Testing a 2-RDM bound against second-order perturbation theory: 8 electrons in 6 orbitals of the molecule N=C(N)N=S with its H6–N1–C–N3 dihedral at 100°

The molecule CH₃N₃S (SMILES N=C(N)N=S, with its heavy atoms numbered from the left), turned about its N1–C bond so that the dihedral H6–N1–C–N3 is 100° (from 175°). Bond lengths in Å: N1–C 1.28. We keep 8 electrons in 6 localized RHF/6-31G orbitals, and freeze the other 38. Filled in the mean field: 1 = σ(N1–C), 2 = p(N3), 3 = sp(N1) − sp(C), 4 = sp(N1). Empty: 5 = π*(N1–C), 6 = σ*(N1–C).

H = Σ h_pq E_pq + ½ Σ (pq|rs)(E_pq E_rs − δ_qr E_ps), where E_pq = a_p†a_q + b_p†b_q, and a and b annihilate up and down electrons. Our bounds are for this finite model, defined by these rounded integrals, with h_pq = h_qp, (pq|rs) = (qp|rs) = (rs|pq) and all others zero. Repulsion integrals under 15 were replaced by their mean field. All energies are in millihartree.
h11 = −4486, h22 = −2651, h33 = −3575, h44 = −3594, h55 = −2911, h66 = −3087, h12 = −24, h13 = 70, h14 = −173, h15 = 62, h16 = −338, h23 = −55, h24 = −21, h25 = 200, h26 = 15, h34 = −29, h35 = −189, h36 = −41, h45 = −67, h46 = −74, h56 = 27
(11|11) = 788, (11|22) = 284, (11|33) = 548, (11|44) = 536, (11|55) = 508, (11|66) = 716, (22|22) = 616, (22|33) = 241, (22|44) = 240, (22|55) = 361, (22|66) = 304, (33|33) = 592, (33|44) = 521, (33|55) = 425, (33|66) = 531, (44|44) = 660, (44|55) = 394, (44|66) = 530, (55|55) = 506, (55|66) = 520, (66|66) = 709
(13|13) = 70, (14|14) = 50, (15|15) = 27, (16|16) = 153, (25|25) = 61, (34|34) = 38, (35|35) = 88, (36|36) = 35, (45|45) = 19, (46|46) = 29, (56|56) = 42
(11|13) = −41, (11|15) = −17, (11|16) = 54, (11|25) = −68, (11|26) = −19, (11|34) = −21, (11|35) = 18, (11|36) = 41, (11|46) = 24, (11|56) = −30, (22|13) = −29, (22|16) = −35, (22|25) = 101, (22|26) = 23, (22|35) = −49, (22|36) = 15, (22|56) = 17, (33|13) = 28, (33|16) = 81, (33|25) = −51, (33|35) = 91, (33|45) = 26, (33|56) = −34, (44|14) = 52, (44|16) = 109, (44|25) = −41, (44|34) = 20, (44|35) = 89, (44|36) = −18, (44|45) = 30, (44|46) = 25, (44|56) = −35, (55|13) = −38, (55|16) = −33, (55|25) = −46, (55|35) = −38, (55|36) = 27, (66|13) = −37, (66|15) = −20, (66|16) = 39, (66|25) = −67, (66|26) = −21, (66|35) = 15, (66|36) = 27, (66|46) = 23, (66|56) = −20
(13|16) = 35, (13|35) = 45, (13|45) = 18, (13|56) = 25, (14|46) = 24, (15|36) = 16, (16|23) = −15, (16|35) = 75, (16|36) = −22, (16|45) = 18, (16|56) = −26, (23|35) = −18, (34|35) = 15, (34|45) = 18, (35|36) = −22, (35|45) = 26

To see why a bound on the energy E of the lowest singlet is loose, we weaken the correlation. Let F = Σ ε_p n_p, where ε is the diagonal of the Fock matrix, and replace H by F + λ(H − F). Does the bound get the energy right to second order in λ, and which conditions make it do so? The variational 2-RDM (two-electron reduced density matrix) lower bound, or bootstrap, is a semidefinite program. Its unknowns are the one- and two-body moments (expectation values), and it minimizes ⟨H⟩ under conditions that the true state meets. The moments that it finds, the minimizer, need not be those of any state. They can be taken real, and averaged over spin rotations. We start with the sum rules ⟨N⟩ = 8, ⟨E_pq N⟩ = 8⟨E_pq⟩ and ⟨S²⟩ = 0, and with ⟨O†O⟩ ≥ 0 for every O that removes two electrons (the P condition), adds two (Q) or moves one (G). At each step we try further conditions, shortlist them by their results, and from that list keep the cheapest that gains at least half as much as the best, as λ → 0 when we aim at weak coupling and otherwise at λ = 1. But if we aim at weak coupling and some get the second order right, we keep the cheapest of those.

For orbital 1, say, α1 = a1†a1, β1 = b1†b1, α1′ = 1 − α1, n1 = E11, m1 = 2 − n1, S1 is its spin, and z1 and s1 project on zero and single occupation. A configuration lists the number of electrons in each orbital. The upper bound comes from a trial state, here the lowest singlet eigenvector, at −16822.890. Its main configurations, with their weights rounded down, are 222200 97.8%, 220220 0.67%, 121211 0.41%, 022202 0.25%, 221210 0.24%, 202220 0.21%. Numbers are computed in floating point unless they are called proved. Proved bounds are rounded outwards. Unproved energies and gains can be off by 1 in their last digit, as we round them so that they add up. Working uses the printed numbers, an expectation value given without working uses the unrounded moments, and a 0 may be a small number rounded.

The ε_p = h_pp + Σ_i [2(pp|ii) − (pi|pi)], summed over filled i, are −1082, −505, −471, −428, 270 and 858. The mean-field determinant has ⟨H⟩ = −16792.
Second-order perturbation theory lowers the energy by λ² times the sum over excitations of a squared matrix element divided by the rise in F. That is 4(16² − 16·75 + 75²)/2681 ≈ 6.98 for 13→56, 153²/3880 ≈ 6.03 for 11→66, 88²/1482 ≈ 5.23 for 33→55, 61²/1550 ≈ 2.40 for 22→55, 2·26²/1439 ≈ 0.94 for 34→55, 4·18²/2638 ≈ 0.49 for 14→56, 2·22²/2070 ≈ 0.47 for 33→56, 35²/2658 ≈ 0.46 for 33→66 and 1.16 for the rest, which add up to 24.16.

At λ = 1, ½ and ¼, the lowest singlet's energy less the determinant's, divided by λ², is −30.890, −26.625 and −25.244. The gaps that P, Q and G leave, divided by λ², are 1.035, 0.651 and 0.590. Their limit as λ → 0 comes from another semidefinite program, for the first- and second-order changes in the moments, and is 0.577. It isn't zero, so P, Q and G get even the second-order energy wrong.

Step 1. We aim at weak coupling, and look at λ = ¼, with the lowest eigenvector there as the trial state. We show a few of the moments, rounded, in units of 10⁻⁶. We mostly pick ones that differ a lot from the trial state's, or that a test below depends on.
moment | meaning | trial state | minimizer
m1m3 | holes in σ(N1–C) times holes in orbital 3 | 185 | 270
m1n5 | holes in σ(N1–C) times electrons in π*(N1–C) | 217 | 320
n5n6 | electrons in π*(N1–C) times electrons in σ*(N1–C) | 206 | 342
S5·S6 | spin correlation of π*(N1–C) and σ*(N1–C) | −49 | −21
E31² | a pair from σ(N1–C) to orbital 3 | 151 | 221
E51² | a pair from σ(N1–C) to π*(N1–C) | −5116 | −8076
E63² | a pair from orbital 3 to σ*(N1–C) | −6852 | −9324
Against the trial state, the minimizer changes the terms of H that move no electrons by +0.037. Among the others, it saves most on moving a pair from orbital 3 to σ*(N1–C) (−0.022), then a pair from σ(N1–C) to π*(N1–C) (−0.020), then a pair from σ(N1–C) to σ*(N1–C) (−0.017).
With K = n5 + n6 electrons excited, ⟨K(K − 1)⟩/⟨K⟩ would be 1 for double excitations alone. It is 1.00 in the trial state and 1.21 in the minimizer, whose excitations come in larger bunches.

To leading order, a double excitation's probability is the square of its amplitude, the moment that moves two electrons from given filled to given empty spin orbitals. So the sum of those squares, divided by half the number of excited electrons, should be at most 1 to that order. It is 0.996 in the trial state and 1.021 in the minimizer, which gets more amplitude than it pays for in excited electrons.

To find the numbered tests, we scan thousands of simple inequalities at the minimizer, and pick a few that it breaks, favouring short ones with a large estimated gain.

Erdahl's T2 condition is ⟨O†O + OO†⟩ ≥ 0 for any sum O of products of a creator followed by two annihilators. The three-body terms cancel.
(1) This tests the amplitude for moving a pair from σ(N1–C) to orbital 3 with the T2 operators u = b3†a1a6, v = b1†a1a6 and w = b1†a3a6, writing (u,v) for ⟨u†v + vu†⟩.
(u,u) = ⟨α1β3′α6 + α1′β3α6′⟩ = ⟨½ m1 − ¼ m1m3 − ¼ m1n6 + ¼ m3n6 + ⅓ S1·S3 + ⅓ S1·S6 + ⅓ S3·S6⟩ = ½(435) − ¼(270) − ¼(697) + ¼(345) + ⅓(−19) + ⅓(−124) + ⅓(12) ≈ 18.3
(v,v) = ⟨α1β1′α6 + α1′β1α6′⟩ = ⟨½ m1 − z1 + ⅔ S1·S6⟩ = ½(435) − 131 + ⅔(−124) ≈ 3.8
(w,w) = ⟨β1′α3α6 + β1α3′α6′⟩ = ⟨½ m3 − ¼ m1m3 + ¼ m1n6 − ¼ m3n6 + ⅓ S1·S3 + ⅓ S1·S6 + ⅓ S3·S6⟩ = ½(768) − ¼(270) + ¼(697) − ¼(345) + ⅓(−19) + ⅓(−124) + ⅓(12) ≈ 361
(u,v) = ⟨b3†b1α1′ − b3†b1α6⟩ = ⟨½ E31m1 − ⅓ E31n6 − ⅙ E61E36⟩ = ½(32) − ⅓(152) − ⅙(−113) ≈ −15.8
(u,w) = ⟨−a3†b3†b1a1⟩ = ⟨−½ E31²⟩ = −½(221) = −110.5
(v,w) = ⟨−a3†a1 + a3†a1β1′ + a3†a1α6⟩ = ⟨−½ E31 + ½ E31m1 + ⅙ E31n6 − ⅙ E61E36⟩ = −½(101) + ½(32) + ⅙(152) − ⅙(−113) ≈ 9.7
For O = 4u + 2v + w, (O,O) = 16(18.3) + 4(3.8) + 361 + 16(−15.8) + 8(−110.5) + 4(9.7) = −429, which is impossible. The trial state gives 108.

T2′ extends T2 by letting each of its two squares add its own single annihilators, on any of the same orbitals, to O.
(2) This tests the amplitude for moving two electrons from σ(N1–C) and π*(N1–C) to orbital 3 and σ*(N1–C) with the T2′ operators u = a1E16, v = E35a1 and w = m3a6.
(u,u) = ⟨m1 − z1 − 2 S1·S6⟩ = 435 − 131 − 2(−124) = 552
(v,v) = ⟨m1 − ½ m1m3 − ½ m1n5 + ½ m3n5 − 2 S3·S5⟩ = 435 − ½(270) − ½(320) + ½(1310) − 2(−117) = 1029
(w,w) = ⟨m3 + 2 z3⟩ = 768 + 2(280) = 1328
(u,v) = ⟨E61E35⟩ = 723
(u,w) = ⟨½ m1m3⟩ = ½(270) = 135
(v,w) = ⟨−½ E61E35⟩ = −½(723) = −361.5
For O = 4u − 3v − w, (O,O) = 16(552) + 9(1029) + 1328 − 24(723) − 8(135) + 6(−361.5) = −1180, which is impossible. The trial state gives 470.

T1 is like T2, but for products of three annihilators. Braces limit O to some orbitals. Three sets in braces give the orbitals for each of O's three factors. Doublet or quartet limits O to that spin. We can ask that a few orbitals have a positive reduced density matrix, with only the electron numbers and spins that the other orbitals can complete. Its higher moments are new unknowns, shared with any other condition on those orbitals.
A condition's cost is its number of Lagrange multipliers: one for an equation or inequality, and r(r + 1)/2 for each spin block with r rows, which makes 2034 for P, Q and G.
Several candidates are chosen in advance, with each factor on all the filled or all the empty orbitals. They include two blocks of T2′ that we already expect, together, to get the second order right. To search for good orbitals for another condition, we estimate the gains of many choices at the λ that we look at, solve with up to three of the most promising, and list the best at that λ. Other candidates may just take the orbitals of a numbered test. In all we solve with 16 conditions, and list 13.
condition | cost | gap/λ² at 1 | at ½ | at ¼ | as λ → 0
(1) with any coefficients | 6 | 1.021 | 0.603 | 0.540 | 0.534
T2 on {1,2,3,4}†{5,6}{5,6} | 146 | 1.035 | 0.651 | 0.590 | 0.577
quartet T1 | 210 | 1.035 | 0.651 | 0.590 | 0.577
T2′ on {1,3}†{1,3}{5,6} | 336 | 0.874 | 0.485 | 0.416 | 0.402
density matrices of {1,2,6}, {1,3,6}, {1,4,6} and {1,5,6} | 364 | 0.744 | 0.376 | 0.305 | 0.283
T2′ on {1,3,4}†{6}{1,3,4} | 396 | 0.970 | 0.506 | 0.423 | 0.407
T2′ on {1,2,3,4}†{5,6}{5,6} | 416 | 1.028 | 0.525 | 0.374 | 0.306
T1 on {1,2,3,4}{1,2,3,4}{5,6} | 606 | 0.965 | 0.570 | 0.507 | 0.495
T1 on {1,3,4,5,6} | 875 | 0.663 | 0.427 | 0.393 | 0.389
T2′ on {5,6}†{1,2,3,4}{1,2,3,4} | 1068 | 0.996 | 0.484 | 0.309 | 0.205
T2′ on {1,2,3,4}†{5,6}{5,6} plus T2′ on {5,6}†{1,2,3,4}{1,2,3,4} | 1484 | 0.989 | 0.410 | 0.196 | 0.000
doublet T1 | 2485 | 0.512 | 0.294 | 0.254 | 0.243
T2 on {1,2,3,4}†{1,2,3,4}{5,6} | 2608 | 0.771 | 0.335 | 0.216 | 0.141
The cheapest that gets the second order right, to these digits, is T2′ on {1,2,3,4}†{5,6}{5,6} plus T2′ on {5,6}†{1,2,3,4}{1,2,3,4}. We keep T2′ on {1,2,3,4}†{5,6}{5,6} plus T2′ on {5,6}†{1,2,3,4}{1,2,3,4}.

Step 2. We aim at full strength, and look at λ = 1. The unit is now 10⁻⁵.
moment | meaning | trial state | minimizer
z2 | p(N3) empty | 220 | 238
m1n5 | holes in σ(N1–C) times electrons in π*(N1–C) | 551 | 922
n5n6 | electrons in π*(N1–C) times electrons in σ*(N1–C) | 525 | 1008
S2·S6 | spin correlation of p(N3) and σ*(N1–C) | 0 | 21
E61² | a pair from σ(N1–C) to σ*(N1–C) | −10191 | −10716
Against the trial state, the minimizer changes the terms of H that move no electrons by +1.91. Among the others, it saves most on moving a pair from σ(N1–C) to σ*(N1–C) (−0.80), then a pair from orbital 3 to π*(N1–C) (−0.33), then an electron from orbital 3 to π*(N1–C) (−0.32).
⟨K(K − 1)⟩/⟨K⟩ is 1.19, against 0.95 in the trial state.

(3) The spin of σ*(N1–C) can couple to p(N3) only while that holds one electron, and S2·S6 is −¾ in a singlet and ¼ in a triplet. So S2·S6 ≤ ¼ s2.
⟨¼ s2 − S2·S6⟩ = ¼(34) − 21 = −12.5, which is impossible. The trial state gives 6.9.

We solve with 8 conditions, and list 6.
condition | cost | gap/λ² at 1 | at ½ | at ¼ | as λ → 0
(3) for every choice of orbitals | 30 | 0.986 | 0.409 | 0.196 | 0.000
T1 on {1,2,3,4}{5,6}{5,6} | 146 | 0.970 | 0.384 | 0.183 | 0.000
quartet T1 | 210 | 0.989 | 0.410 | 0.196 | 0.000
density matrix of {1,3,5,6} | 507 | 0.268 | 0.042 | 0.009 | 0.000
T1 on {1,2,3,4}{1,2,3,4}{5,6} | 606 | 0.931 | 0.382 | 0.185 | 0.000
quartet T2 on {1,2,3,4,5}†{1,4,5,6}{3,4,5,6} | 1275 | 0.353 | 0.079 | 0.030 | 0.000
We keep the density matrix of {1,3,5,6}.

Step 3. We aim at full strength, and look at λ = 1. The unit is now 10⁻⁴.
moment | meaning | trial state | minimizer
n5 | electrons in π*(N1–C) | 284 | 291
m4n5 | holes in sp(N1) times electrons in π*(N1–C) | 27 | 34
n5n6 | electrons in π*(N1–C) times electrons in σ*(N1–C) | 53 | 60
E61² | a pair from σ(N1–C) to σ*(N1–C) | −1019 | −1032
E61E53 | electrons from σ(N1–C) to σ*(N1–C) and from orbital 3 to π*(N1–C) | −1220 | −1233
Against the trial state, the minimizer changes the terms of H that move no electrons by +0.833. Among the others, it saves most on moving two electrons from σ(N1–C) and orbital 3 to π*(N1–C) and σ*(N1–C) (−0.197), then a pair from σ(N1–C) to σ*(N1–C) (−0.196), then an electron from σ(N1–C) to σ*(N1–C) (−0.087).

We solve with 7 conditions, and list 5.
condition | cost | gap/λ² at 1 | at ½ | at ¼ | as λ → 0
T1 on {1,2,3,4}{5,6}{5,6} | 146 | 0.268 | 0.042 | 0.009 | 0.000
T1 on {1,2,3,4}{1,2,3,4}{5,6} | 606 | 0.268 | 0.042 | 0.009 | 0.000
density matrices of {1,3,4,5} and {1,4,5,6} | 1014 | 0.115 | 0.016 | 0.003 | 0.000
quartet T2 on {1,3,4,5,6} | 1275 | 0.182 | 0.027 | 0.006 | 0.000
all of T1 | 2695 | 0.199 | 0.031 | 0.007 | 0.000
We keep the density matrices of {1,3,4,5} and {1,4,5,6}.

At λ = 1 the gap is now 0.115, and the error in the second-order energy has gone from 0.577 to 0.000. Leaving out each addition in turn would lose 0.000, 0.280 and 0.153 at λ = 1. For comparison, P, Q and G would leave 0.512 with all of T1 at a cost of 2695, or 0.009 with all of T2′ at a cost of 30201.

For the conditions that we kept, the Lagrange multipliers write H as a constant plus terms with nonnegative expectation values (a sum-of-squares certificate, too long to print). Rounding them and the trial state, checking in exact arithmetic and rounding the result outwards proves −16823.006 ≤ E ≤ −16822.890.
Evaluating the certificate in the trial state shows where the remaining gap is, rounded so as to add up: 0.005 in P, 0.018 in Q, 0.074 in G, 0.007 in the density matrix of {1,3,5,6} and 0.011 in the density matrices of {1,3,4,5} and {1,4,5,6}. The other condition has under 0.001.